Three-index conditions on a few orbitals: triplet ScCH, (6e, 9o)

The model geometry, chosen for the triplet, is linear, with these bond lengths in Å: Sc–C 1.88; C–H 1.11. H is the Coulomb Hamiltonian of 6 electrons in the 9 natural orbitals of a ³B₁ CASSCF/cc-pVDZ solution, with 11 inner orbitals (7 a₁, 2 b₁, 2 b₂) kept full. This finite model is defined by its integrals in double precision, and its lower bounds say nothing about the continuum.

Orbitals (C2v labels; main atomic weights; outer means beyond the valence shells):
1 (a₁): σ(Sc–C); C 2s 55%, C 2p 25%
2 (b₂): π(Sc–C); C 2p 61%, Sc 3d 36%
3 (a₁): Sc 4sσ
4 (b₁): π(Sc–C); C 2p 74%, Sc 3d 23%
5 (b₂): π*(Sc–C); Sc 3d 57%, C 2p 39%
6 (b₁): π*(Sc–C); Sc 3d 60%, C 2p 25%, non-valence 15%
7 (a₁): σ*(Sc–C); Sc 3d 45%, C 2s 15%, non-valence 30%
8 (a₁), 9 (a₂): outer C dδ

The determinant Φ with occupations |221100000⟩ and unpaired spins up lies at −798.0651 hartree. E is H's lowest triplet eigenvalue, in millihartree (mEh) from there, and −E will be called the correlation energy. On which orbitals must T1 and T2′ be imposed to mend the DQG lower bound?

Energy bounds are rounded outwards (lower ones down, upper ones up). The gaps and percentages that follow come from the printed numbers.

⟨H⟩ is linear in the one- and two-electron density matrices (the moments), so its minimum under conditions that every state obeys is a lower bound, here certified in interval arithmetic. The minimizing moments are called the optimum. With annihilators a, occupations n = a†a and their total N, ⟨B†B⟩ ≥ 0 for any linear combination B of monomials aa (D), a†a† (Q) or a†a (G). For aaa (T1) or a†aa (T2), the three-electron terms cancel in ⟨B†B + BB†⟩ ≥ 0. T2′ is ⟨B†B + CC†⟩ ≥ 0, where C is of type a†aa and B adds single annihilators to it. The moments are averaged over the triplet (Ψ's below, too), and obey the sum rules ⟨S²⟩ = 2 and ⟨X(N − 6)⟩ = 0 for X = 1 or a†a.

Full CI (858 ³B₁ functions) gives a state Ψ with the leading weights |221100000⟩ 0.915, |201120000⟩ 0.029, |211011000⟩ 0.015, |111110100⟩ 0.011, |121001100⟩ 0.0051, |211110000⟩ 0.0039 and occupations 1.961, 1.898, 0.999, 0.979, 0.098, 0.028, 0.027, 0.005, 0.005. Another triplet lies only about 8.8 mEh higher, so an optimum may resemble a mixture of states more than Ψ. Ψ proves E ≤ −97.162 and is numerically exact, so a lower bound's gap to that is its own slack. DQG gives E ≥ −118.5 in 0.3 s, a gap of 21.338 mEh, or 22% of the correlation energy.

Restricted to k orbitals, T1 and T2′ are matrices with one row for each operator, or k(2k² − k + 1) spin-adapted rows. The DQG optimum, with (uncertified) occupations 1.959, 1.674, 0.989, 1.171, 0.110, 0.051, 0.032, 0.007, 0.007, violates them by over 10⁻⁵ on 9 of the 36 pairs, 57 of the 84 triples and 118 of the 126 quadruples of orbitals. An eigenvalue is the least value of a condition's mean square over B with coefficients of norm 1. Each line below adds the conditions on one of the most violated sets to DQG, or on all sets of a size at once, as separate matrices.
orbitals | rows | lowest eigenvalue | E ≥ | DQG gap closed
{2,5} | 14 | −0.015 | −118.2 | 1.4%
{4,6} | 14 | −0.015 | −118.1 | 1.9%
{1,2,5} | 48 | −0.016 | −118.2 | 1.4%
{2,5,8} | 48 | −0.016 | −118.2 | 1.4%
{2,5,9} | 48 | −0.016 | −118.2 | 1.4%
{2,4,5,6} | 116 | −0.020 | −116.93 | 7.4%
{1,3,4,6} | 116 | −0.018 | −117.7 | 3.7%
{1,2,3,5} | 116 | −0.017 | −117.9 | 2.8%
{1,2,5,8} | 116 | −0.017 | −118.0 | 2.3%
all pairs | 504 | – | −117.7 | 3.7%
all triples | 4032 | – | −116.84 | 7.8%

Now grow the best of those quadruples, 2, 4 [π(Sc–C)] and 5, 6 [π*(Sc–C)], by adding each time the orbital that exposes the lowest eigenvalue. The DQG optimum violates T1 on the set. For B = a₅↑a₂↓a₂↑ (braces are anticommutators), {B†, B} = n₂↑n₂↓n₅↑ + (1−n₂↑)(1−n₂↓)(1−n₅↑) = 1 − n₂↑ − n₂↓ − n₅↑ + n₂↑n₂↓ + n₂↑n₅↑ + n₂↓n₅↑ has the mean 0.003 in Ψ, but −0.015 in that optimum.
The DQG optimum violates T2′ on the set. Take B₁ = a†₄↓a₅↓a₅↑ and B₂ = a†₆↓a₅↑a₂↓.
rounded mean of | Ψ | DQG
{B₁†, B₁} = (1−n₄↓)n₅↑n₅↓ + n₄↓(1−n₅↑)(1−n₅↓) = n₄↓ − n₄↓n₅↑ − n₄↓n₅↓ + n₅↑n₅↓ | 0.4823 | 0.5579
{B₂†, B₂} = n₂↓n₅↑(1−n₆↓) + (1−n₂↓)(1−n₅↑)n₆↓ | 0.0131 | 0.0020
{B₁†, B₂} = [n₅↑ + (1−n₅↑)]a†₅↓a†₆↓a₄↓a₂↓ = a†₅↓a†₆↓a₄↓a₂↓ | −0.0355 | −0.0423
In the last column the cross term's size exceeds the Cauchy–Schwarz limit √(0.5579×0.0020) = 0.0334. For B = B₁ + 10B₂, ⟨B†B + BB†⟩ = 0.5579 + 100×0.0020 − 20×0.0423 = −0.0881, against 1.0823 in Ψ. With 116 rows on {2,4,5,6} (0.4 s), E ≥ −116.93: 7.4% of the DQG gap is closed.

Adding orbital 1, 3, 7, 8 or 9 would expose an eigenvalue of −0.016, −0.036, −0.0026, −0.00059 or −0.00044, so 3 [Sc 4sσ] is next. The previous optimum violates T1 on the enlarged set. Take B₁ = a₆↑a₄↓a₃↑, B₂ = a₆↑a₄↑a₃↓ and B₃ = a₄↓a₄↑a₃↑.
rounded mean of | Ψ | optimum
{B₁†, B₁} = n₃↑n₄↓n₆↑ + (1−n₃↑)(1−n₄↓)(1−n₆↑) = 1 − n₃↑ − n₄↓ − n₆↑ + n₃↑n₄↓ + n₃↑n₆↑ + n₄↓n₆↑ | 0.1722 | 0.1387
{B₂†, B₂} = n₃↓n₄↑n₆↑ + (1−n₃↓)(1−n₄↑)(1−n₆↑) | 0.1685 | 0.1320
{B₃†, B₃} = n₃↑n₄↑n₄↓ + (1−n₃↑)(1−n₄↑)(1−n₄↓) | 0.0140 | 0.0892
{B₁†, B₂} = [n₆↑ + (1−n₆↑)]a†₃↑a†₄↓a₄↑a₃↓ = a†₃↑a†₄↓a₄↑a₃↓ | 0.1594 | 0.1365
{B₁†, B₃} = −[n₃↑n₄↓ − (1−n₃↑)(1−n₄↓)]a†₆↑a₄↑ = (1 − n₃↑ − n₄↓)a†₆↑a₄↑ | 0.0000 | 0.0184
{B₂†, B₃} = [n₄↑ + (1−n₄↑)]a†₃↓a†₆↑a₄↓a₃↑ = a†₃↓a†₆↑a₄↓a₃↑ | −0.0016 | −0.0125
For B = 2B₁ − 2B₂ − B₃, the last column gives ⟨B†B + BB†⟩ = 4×0.1387 + 4×0.1320 + 0.0892 − 8×0.1365 − 4×0.0184 − 4×0.0125 = −0.0436, against 0.0952 in Ψ.
The previous optimum violates T2′ on the enlarged set. For B = a†₂↓a₃↓a₃↑, {B†, B} = (1−n₂↓)n₃↑n₃↓ + n₂↓(1−n₃↑)(1−n₃↓) = n₂↓ − n₂↓n₃↑ − n₂↓n₃↓ + n₃↑n₃↓ has the mean 0.001 in Ψ, but −0.005 in that optimum. With 230 rows on {2,3,4,5,6} (0.5 s), E ≥ −116.31: 10% of the DQG gap is closed.

Adding orbital 1, 7, 8 or 9 would expose an eigenvalue of −0.015, −0.0047, −0.0022 or −0.0018, so 1 [σ(Sc–C)] is next. The previous optimum violates T1 on the enlarged set. Take B₁ = a₅↑a₃↑a₂↓, B₂ = a₅↑a₃↓a₂↑ and B₃ = a₅↑a₂↑a₁↓.
rounded mean of | Ψ | optimum
{B₁†, B₁} = n₂↓n₃↑n₅↑ + (1−n₂↓)(1−n₃↑)(1−n₅↑) = 1 − n₂↓ − n₃↑ − n₅↑ + n₂↓n₃↑ + n₂↓n₅↑ + n₃↑n₅↑ | 0.0153 | 0.0423
{B₂†, B₂} = n₂↑n₃↓n₅↑ + (1−n₂↑)(1−n₃↓)(1−n₅↑) | 0.0040 | 0.0351
{B₃†, B₃} = n₁↓n₂↑n₅↑ + (1−n₁↓)(1−n₂↑)(1−n₅↑) | 0.0049 | 0.0058
{B₁†, B₂} = [n₅↑ + (1−n₅↑)]a†₂↓a†₃↑a₃↓a₂↑ = a†₂↓a†₃↑a₃↓a₂↑ | 0.0012 | 0.0320
{B₁†, B₃} = [n₅↑ + (1−n₅↑)]a†₂↓a†₃↑a₂↑a₁↓ = a†₂↓a†₃↑a₂↑a₁↓ | −0.0003 | 0.0081
{B₂†, B₃} = −[n₂↑n₅↑ − (1−n₂↑)(1−n₅↑)]a†₃↓a₁↓ = (1 − n₂↑ − n₅↑)a†₃↓a₁↓ | 0.0001 | −0.0052
For B = B₁ − B₂ − B₃, the last column gives ⟨B†B + BB†⟩ = 0.0423 + 0.0351 + 0.0058 − 2×0.0320 − 2×0.0081 − 2×0.0052 = −0.0074, against 0.0226 in Ψ.
The previous optimum violates T2′ on the enlarged set. Take B₁ = a†₁↓a₃↑a₂↑ and B₂ = a†₁↓a₂↑a₁↑.
rounded mean of | Ψ | optimum
{B₁†, B₁} = (1−n₁↓)n₂↑n₃↑ + n₁↓(1−n₂↑)(1−n₃↑) = n₁↓ − n₁↓n₂↑ − n₁↓n₃↑ + n₂↑n₃↑ | 0.0293 | 0.0821
{B₂†, B₂} = n₁↑(1−n₁↓)n₂↑ + (1−n₁↑)n₁↓(1−n₂↑) | 0.0088 | −0.0003
{B₁†, B₂} = −[(1−n₁↓)n₂↑ − n₁↓(1−n₂↑)]a†₃↑a₁↑ = (n₁↓ − n₂↑)a†₃↑a₁↑ | −0.0004 | 0.0102
The last column's −0.0003 for B₂ is already impossible, and the cross term makes it worse. For B = B₁ − 5B₂, ⟨B†B + BB†⟩ = 0.0821 − 25×0.0003 − 10×0.0102 = −0.0274, against 0.2533 in Ψ. With 402 rows on {1,2,3,4,5,6} (0.7 s), E ≥ −114.99: 16% of the DQG gap is closed.

Adding orbital 7, 8 or 9 would expose an eigenvalue of −0.011, −0.0039 or −0.0040, so 7 [σ*(Sc–C)] is next. With 644 rows on {1,2,3,4,5,6,7} (1.2 s), E ≥ −108.91: 45% of the DQG gap is closed.

Adding orbital 8 or 9 would expose an eigenvalue of −0.0058 or −0.0065, so 9 [outer C dδ] is next. With 968 rows on {1,2,3,4,5,6,7,9} (2.4 s), E ≥ −106.49: 56% of the DQG gap is closed.

Orbital 8 [outer C dδ] comes last. With 1,386 rows on {1,2,3,4,5,6,7,8,9} (5.5 s), E ≥ −98.948: 92% of the DQG gap is closed, and 1.786 mEh (1.8% of the correlation energy) is left.

So 8 of the 9 orbitals, with 70% of the rows, bring 61% of what all 9 gain.